Temple's bound with a proved gap for a 12-site piece of the triangular lattice in the Hubbard model

The sites, with one orbital each, lie on a triangular grid:

 1   2   3   4
   5   6       7   8
 9  10  11      12

The 18 nearest-neighbour bonds are 1–2–3–4, 5–6, 7–8, 9–10–11, 1–5, 2–5, 2–6, 3–6, 4–7, 5–9, 5–10, 6–10, 6–11, 7–12 and 8–12. The Hamiltonian is H = −t Σ hᵢⱼ + Σ εᵢnᵢ + U Σ nᵢ↑nᵢ↓, where hᵢⱼ = Σσ (c†ᵢσ cⱼσ + h.c.) hops along a bond. Here t = −1 and U = 1, so energies are in units of |t|. The site energy εᵢ is −1 on site 5, and 0 elsewhere.

With five electrons and total spin 1/2, this finite lattice model has 8,580 multiplets, with energies E₀ ≤ E₁ ≤ …. We bound E₀ from both sides, using only products of the Hamiltonian with vectors.

Bounds are rounded outwards: lower ones (including Temple's ρ) down, and upper ones (the mean energies) up. Differences and percentages come from the printed numbers.

Temple's inequality says that a state with mean energy m and variance σ² gives E₀ ≥ m − σ²/(ρ − m), provided that m < ρ ≤ E₁. It follows from ⟨(H − E₀)(H − ρ)⟩ ≥ 0. A Ritz value for E₁ is an upper bound, so it can't serve as ρ. But the repulsion is positive, so no level Eⱼ falls as U grows, and at U = 0 all are known. The one-electron levels are −2.5173, −1.7949, −1.7036, −1.3500, −1.0819, −1, −0.2273, 0.4663, 1.0155, 1.5034, 2.2127 and 3.4770. Listing their occupations from the lowest up, the free doublets begin:

level | occupations | energy
E₀ | 221 | −10.3280
E₁ | 212 | −10.2367
E₂ | 2201 | −9.9744
E₃–E₄ | 2111 | −9.8831
E₅ | 2021 | −9.7918
E₆ | 22001 | −9.7063
E₇ | 220001 | −9.6244
E₈–E₉ | 21101 | −9.6150
E₁₀–E₁₁ | 211001 | −9.5331
E₁₂ | 2102 | −9.5295
E₁₃ | 20201 | −9.5237
E₁₄ | 122 | −9.5143
E₁₅ | 202001 | −9.4418
E₁₆ | 2012 | −9.4382
E₁₇–E₁₈ | 21011 | −9.2614
E₁₉–E₂₀ | 210101 | −9.1795

The free E₁ gives ρ = −10.237, but at U = 1 the best trial state has m = −9.68871575, which is above it. So start from E₁₉ ≥ −9.180 and raise U in steps, with the start and the steps planned from the numerical low spectrum up to the final U. Eⱼ ≥ x means that at most j levels lie below x, so finding i of them in a window under x leaves at most j − i below the window, there and at all larger U. Residuals verify each value to 10⁻⁴ (0.5 s in all, without the planning).

U | known | eigenvalues found below that | conclusion
0.1 | E₁₉ ≥ −9.180 | −9.1824, −9.1893 | E₁₇ ≥ −9.190
0.3 | E₁₇ ≥ −9.190 | −9.2062, −9.2244, −9.2699, −9.3216, −9.3311, −9.3655, −9.3817, −9.3827, −9.4165, −9.4305, −9.4695, −9.5206 | E₅ ≥ −9.521
0.45 | E₅ ≥ −9.521 | −9.5277 | E₄ ≥ −9.528
0.55 | E₄ ≥ −9.528 | −9.5433, −9.5932 | E₂ ≥ −9.594
0.85 | E₂ ≥ −9.594 | −9.6168 | E₁ ≥ −9.617

So ρ = −9.617 is valid at U = 1, whereas such a chain from E₁₅ or E₁₇ is estimated to end near −9.81 or −9.78. The trial states are Lanczos vectors grown from the free ground doublet, which has Σ⟨nᵢ↑nᵢ↓⟩ = 0.021 + 0.034 + 0.076 + 0.084 + 0.413 + 0.056 + 0.057 + 2×0.001 + 0.007 + 0.018 + 0.002 = 0.770, and so m ≈ −10.3280 + 1×0.770. The tridiagonal matrix begins with −9.56, −4.12, −2.95, −1.78, 0.69 on its diagonal and 0.65, 2.82, 3.84, 4.24 beside it. Lehmann's bound is Temple's for the vector of the same Krylov space that makes it highest. Widths are shares of the 0.132 that m gains in all.

Lanczos steps | m ≥ E₀ | σ² | ρ − m | Temple | width | Lehmann | width
0 | −9.557 | 0.425 | −0.060 | no bound | – | no bound | –
1 | −9.6344 | 0.1092 | 0.0174 | −16.0 | 4822% | −15.3 | 4292%
2 | −9.6549 | 0.0569 | 0.0379 | −11.16 | 1140% | −10.65 | 754%
3 | −9.666 | 0.0387 | 0.049 | −10.46 | 602% | −10.07 | 306%
4 | −9.67167 | 0.0305 | 0.05467 | −10.23 | 423% | −9.90 | 173%
6 | −9.680 | 0.0150 | 0.063 | −9.92 | 182% | −9.759 | 60%
8 | −9.6842 | 0.00916 | 0.0672 | −9.83 | 110% | −9.719 | 26%
10 | −9.686 | 0.00406 | 0.069 | −9.745 | 45% | −9.703 | 13%
12 | −9.6875 | 0.00192 | 0.0705 | −9.715 | 21% | −9.6951 | 5.8%
15 | −9.6881 | 0.000778 | 0.0711 | −9.700 | 9.0% | −9.6908 | 2.0%
20 | −9.68854 | 0.000316 | 0.07154 | −9.6930 | 3.4% | −9.68924 | 0.53%
25 | −9.68869 | 0.000051 | 0.07169 | −9.68941 | 0.55% | −9.68888 | 0.14%
30 | −9.68871575 | 0.000003533 | 0.07171575 | −9.688766 | 0.038% | −9.688737 | 0.016%

Taking E₀ ≈ −9.68871575, after eight steps the upper bound is off by 0.0045 and Temple's by 0.14. The inequality allows the admixed states to sit at ρ, 0.0717 above E₀, while their typical excitation energy σ²/(m − E₀) is 0.00916/0.0045 ≈ 2.0. The numerical E₁ ≈ −9.532 in place of ρ would narrow Temple's last bracket by a factor of 2.19. Temple's last bound is −9.688766, and Lehmann's best gives −9.688737 ≤ E₀ ≤ −9.68871575. This doublet is nondegenerate, with the next at least 0.07171575 higher.